Bound states of a waveguide link with two leads

· · · A · ·
· · · B · ·
↑ · C D E F
G H I J K ·
L M N · ↓ ·
· O · · · ·

The lettered columns are 3, 3, 5, 5, 5 and 4 wide, and the rows, from the top, 4, 3, 3, 4, 3 and 4 high. Each arrow continues its row or column to infinity. With hard walls, bound the eigenvalues λₙ of −∇² below the continuum.

Bounds are rounded outwards (lower ones down, upper ones up). Gaps and binding energies come from the printed numbers.

The leads are 3 and 5 wide, so the continuum's edge is π²/25 = 0.3947842. Hersch's method gives each shared border its own number p, and adds p∫ψ² over that border to the energy on one side and −p∫ψ² on the other, which changes nothing in total. Each piece then separates into intervals with these Robin coefficients at their ends (∞ at walls), and λ₁ is at least the lowest piece's level. The table gives each interval's two coefficients and its ground state, with rounded constants and coordinates measured within the piece, and adds up the exact levels, each rounded down.

piece | x ends: ground state | y ends: ground state | level ≥
A | (∞, ∞): sin(πx/5) | (−0.5, ∞): sinh(0.479(4−y)) | 0.394 − 0.230 = 0.164
B | (∞, ∞): sin(πx/5) | (−0.48, 0.5): sinh(0.479(3−y) + 1.9) | 0.394 − 0.230 = 0.164
C | (∞, −0.14): sin(0.184x) | (−0.2, ∞): sin(0.351(3−y)) | 0.033 + 0.123 = 0.156
D | (0.14, 0.31): cos(0.268x − 0.48) | (−0.04, 0.48): sin(0.295(3−y) + 0.55) | 0.071 + 0.087 = 0.158
E | (−0.31, 0.97): sinh(0.293(5−x) + 0.31) | (−0.04, ∞): sin(0.497(3−y)) | −0.086 + 0.246 = 0.160
F | (−0.97, ∞): sinh(0.969(4−x)) | (∞, ∞): sin(πy/3) | −0.940 + 1.096 = 0.156
G | (∞, −0.28): sin(0.227x) | (0.02, 0.97): sin(0.327(4−y) + 0.32) | 0.051 + 0.106 = 0.157
H | (0.28, −0.23): sinh(0.213x + 1.0) | (0.12, ∞): sin(0.457(4−y)) | −0.046 + 0.208 = 0.162
I | (0.23, 0.09): cos(0.231x − 0.78) | (0.29, 0.2): cos(0.322y − 0.73) | 0.053 + 0.103 = 0.156
J | (−0.09, 0.06): cosh(0.109(5−x) + 0.62) | (∞, 0.04): sin(0.417y) | −0.012 + 0.173 = 0.161
K | (−0.06, ∞): sin(0.271(5−x)) | (0.49, 0.04): sin(0.292y + 0.54) | 0.073 + 0.085 = 0.158
L | (∞, −0.43): sinh(0.320x) | (∞, −0.02): sin(0.511y) | −0.103 + 0.260 = 0.157
M | (0.43, −0.06): sin(0.265x + 0.55) | (0.97, −0.12): sin(0.297y + 0.30) | 0.070 + 0.087 = 0.157
N | (0.06, ∞): sin(0.348(5−x)) | (∞, −0.29): sin(0.205y) | 0.121 + 0.042 = 0.163
O | (∞, ∞): sin(πx/3) | (∞, −0.97): sinh(0.969y) | 1.096 − 0.940 = 0.156

The lead at G, with p = −0.97, has π²/9 − 0.97² ≥ 0.155 and the lead at K, with p = −0.49, has π²/25 − 0.49² ≥ 0.154. So λ₁ ≥ 0.154.

Cutting off a lead 1.5 widths down with a Robin wall of coefficient κ leaves a tail that costs at least its threshold minus κ². So λₙ is at least the smaller of that and the cut region's n-th level, which finite elements bound by Lehmann–Goerisch. The same functions, with tails that decay at the rate κ, give upper bounds. Binding is the edge minus the upper bound.

n | widest lead's κ | lower | upper | binding/edge | gap/binding
1 | 0.46 | 0.183084 | 0.183089 | 53.6% | 0.0024%
2 | 0.3889 | 0.243484 | 0.243488 | 38.3% | 0.0026%
3 | 0.2354 | 0.339347 | 0.339354 | 14.0% | 0.013%

Neumann cuts at the arrows' tails (Robin ones in narrower leads) leave level 4 at or above 0.4236, so exactly three levels lie below the edge. The maps give the trial probabilities in percent (uncertified), with the sign of ψ, or ± where both signs matter.

n = 1, with under 1% in the leads:
 ·  ·  · <1  ·  ·
 ·  ·  ·  2  ·  ·
 ·  ·  7 20  4 <1
 1  4 25 24  7  ·
<1  2  4  ·  ·  ·
 · <1  ·  ·  ·  ·

n = 2, with 1% in the leads:
  ·   ·   ·  <1   ·   ·
  ·   ·   ·  −1   ·   ·
  ·   ·  +1  −9  −6  <1
 +4 +16 +20  −9 −13   ·
 +2 +10  +8   ·   ·   ·
  ·  <1   ·   ·   ·   ·

n = 3, with 8% in the leads:
  ·   ·   ·  <1   ·   ·
  ·   ·   ·  −1   ·   ·
  ·   ·  −7  ±6  +7  <1
 +5  +9 ±11  ±8 +26   ·
 +3  +8  +1   ·   ·   ·
  ·  <1   ·   ·   ·   ·